Gap of a frustration-free condensate with 3 modes

N bosons with annihilators a, b, c have the Hamiltonian H/N, where H = 2B₁†B₁ + 2B₂†B₂ + B₃†B₃ + B₄†B₄ + 3B₅†B₅ + B₆†B₆ and
B₁ = a² − 2ac
B₂ = a² − 4b²
B₃ = a² − 4bc
B₄ = ab − ac
B₅ = ab − 2c²
B₆ = bc − c²
Bound the least nonzero level Δ as N → ∞.

All bounds are rounded outwards (lower ones down, upper ones up). The percentage width comes from the printed bounds.

H is a sum of positive terms hᵢⱼ, one for each pair of particles. On monomials in the creation operators it acts by differentiation, and is an integer matrix. Two particles: H = [[10,0,−4,−16,−4,0], [0,4,−1,0,0,−12], [−8,−1,9,0,0,0], [−16,0,0,64,0,0], [−8,0,0,0,17,−2], [0,−6,0,0,−1,26]] on a²,ab,ac,b²,bc,c². So a pair term has norm at most 68.468.

Upper bounds. A condensate φ on which every B vanishes has zero energy. Move one boson to an eigenvector of the weighted sum of ∇B∇Bᵀ/|φ|². That state is an eigenstate of H/N up to an error of order 1/√N, so each nonzero eigenvalue x is at least Δ. For example, by amplitudes a:b:c,
2:1:1 has [[59,−74,−44], [−74,161,−13], [−44,−13,101]]/6, x(2x² − 107x + 1341) = 0, so Δ ≤ (107 − √721)/4 ≤ 20.0372.

Lower bounds. H² sums products of pair terms that coincide (≥ 0), share one particle (T) or are disjoint (R ≥ 0). If T + tR ≥ κH for n particles and some fixed t, averaging over the n-subsets of N particles gives T + tR(n − 3)/(N − 3) ≥ κH(N − 2)/(n − 2). For large N the left side is at most H², so Δ ≥ κ/(n − 2). For n = 3, κ is the least generalized eigenvalue away from the zero mode. On the class of connected states on which H acts:
a³,a²b,a²c,ab²,abc,ac²,b³,b²c,bc²,c³: H = [[30,0,−8,−16,−4,0,0,0,0,0], [0,18,−2,0,−4,−12,−48,−8,0,0], [−24,−2,28,0,0,−8,0,−16,−8,0], [−48,0,0,72,−1,0,0,0,−12,0], [−24,−8,0,−2,30,−4,0,0,0,−36], [0,−12,−8,0,−2,44,0,0,0,0], [0,−16,0,0,0,0,192,0,0,0], [0,−8,−16,0,0,0,0,98,−2,0], [0,0,−8,−12,0,0,0,−2,60,−6], [0,0,0,0,−6,0,0,0,−2,78]], T = [[696,40,−312,−440,−116,72,0,128,256,144], [120,738,158,0,−104,−352,−6528,−680,24,144], [−936,158,716,352,84,−412,96,−800,−456,24], [−1320,0,352,1568,39,4,0,0,−1224,108], [−696,−208,168,78,728,−88,0,0,60,−2808], [216,−352,−412,4,−44,1174,576,96,0,36], [0,−2176,32,0,0,192,24576,0,0,0], [384,−680,−800,0,0,96,0,4930,−230,12], [768,24,−456,−1224,30,0,0,−230,2428,−570], [144,48,8,36,−468,12,0,4,−190,4062]], κ = −6.592
That proves nothing.

Lower bounds on Δ as n grows. Knabe's version uses only the n-particle gap ε and the pair term's norm, and the other columns are κ/(n − 2):
n | largest matrix | gap ε of H ≥ | Knabe (ε − 68.468)/(n − 2) | t = 0 | t = 1 | t = 100 | seconds
3 | 10 | 10.5 | none | fails (≈ −6.6) | fails (≈ −6.6) | fails (≈ −6.6) | 0.02
4 | 15 | 24.03 | none | fails (≈ −0.96) | 2.71 | 19.971 | 0.02
5 | 21 | 42.12 | none | 2.11 | 7.75 | 20.007 | 0.03
7 | 36 | 92.84 | 4.8744 | 5.01 | 14.7 | 20.022 | 0.03
10 | 66 | 177.2 | 13.5915 | 6.77 | 19.25 | 20.0288 | 0.04
15 | 136 | 277.7 | 16.0 | 7.93 | 19.59 | 20.0323 | 0.09
25 | 351 | 478.2 | 17.8 | 8.73 | 19.79 | 20.0345 | 0.6

So 20.0345 ≤ Δ ≤ 20.0372, a width of 0.013% of the upper bound. A worst state (uncertified) at n = 25, t = 100 has mean composition 65:16:19%, against 67:17:17% (100% in all before rounding) for the best condensate above.